Delsarte–Yudin bounds for 39 particles on the sphere S⁴ with the double-Gaussian potential exp(−0.6r²) − 0.5 exp(−1.8r²)

N = 39 classical particles lie on the unit sphere in ℝ⁵, and r is the chord between two. The energy E sums exp(−0.6r²) − 0.5 exp(−1.8r²) over all 741 pairs, and E₀ is its minimum. Particles may coincide.

Bounds are rounded outwards (lower ones down, upper ones up). Gaps and the slack on the trial come from the printed bounds, and shares of the slack are rounded so that they add up.

Write exp(−0.6r²) − 0.5 exp(−1.8r²) as f(t), with t = x·y = 1 − r²/2. The zonal polynomials of S⁴ are P₁ = t, P₂ = (5t² − 1)/4, P₃ = (7t³ − 3t)/4, P₄ = (21t⁴ − 14t² + 1)/8, P₅ = (33t⁵ − 30t³ + 5t)/8, … By the addition theorem, each structure factor S_k = 1 + (2/39) Σ_pairs P_k(t) is a sum of squares. For h = Σ c_k P_k,
E = 760.5 c₀ − 19.5 h(1) + Σ_pairs (f − h) + 19.5 Σ_(k≥1) c_k S_k,
so E₀ ≥ 760.5 c₀ − 19.5 h(1) if h ≤ f and c₁, c₂, … ≥ 0. Numerically f = 0.305 + 0.285 P₁ + 0.0482 P₂ − 0.0539 P₃ − 0.0486 P₄ − 0.0239 P₅ − 0.00876 P₆ + … The negative P₃ term rules out h = f.

Linear programs find h, and interval arithmetic proves h ≤ f. The dual optimum (uncertified) gives a particle w partners at each contact point t, and its first negative S_k shows the least degree worth trying next.
degree | t (w) with w ≥ 0.01 | f(t) | lower bound | next S_k ≤ −0.002 (k ≤ 20) | seconds
1 | −0.337 (29.2), 1 (8.8) | 0.197, 0.5 | 198.121 | – | 0.04

The best of 300 descents puts the particles on 5 sites, to within r = 0.02: 4 sites holding 8 and 1 site holding 7. Pairs of sites lie at t = −0.265 (×6), −0.227 (×4). Its S_k start 0.0018, 2.5, 13, 8.6, 4.7, 8.6. Its verified energy gives 198.121 ≤ E₀ ≤ 198.696. Random positions average 226.01, so the correlation energy (the amount that the upper bound saves) is 27.31. Relative to the correlation energy, the gap is 2.1% at degree 1.

A short certificate is exactly
h = 0.27329 + 0.2267 P₁,
with h ≤ f proved on 8 subintervals. It has h(1) = 0.49999 against f(1) = 0.5, so E₀ ≥ 198.087. Its slack on the trial is 0.609. From unrounded values, the S_k supply 1.3% of that. The table shares out the rest, assigning the trial's pairs to the nearest local minimum of f − h.
t | P₁ | f | h | pairs | share of slack
−0.337 | −0.337 | 0.19695 | 0.19689 | 608 | 98.5%
1 | 1 | 0.50000 | 0.49999 | 133 | 0.2%

The same h gives E₀ ≥ 0.136645N² − 0.249995N for every N.
N | lower | trial's sites × occupancy | upper
37 | 177.81 | 1×7 + 5×6 | 179.17
38 | 187.81 | 3×8 + 1×7 + 1×6 + 1×1 | 188.88
39 | 198.087 | 4×8 + 1×7 | 198.696
40 | 208.63 | 4×7 + 2×6 | 210.21
41 | 219.45 | 4×8 + 1×7 + 1×2 | 220.88

Must particles come close? If all pairs have r ≥ r₀, h ≤ f is only needed there, and degree 20 gives E ≥ 198.149 for r₀ = 0.02, E ≥ 198.298 for r₀ = 0.05 and E ≥ 198.813 for r₀ = 0.1. The last exceeds the upper bound, so every ground state has a pair with r < 0.1.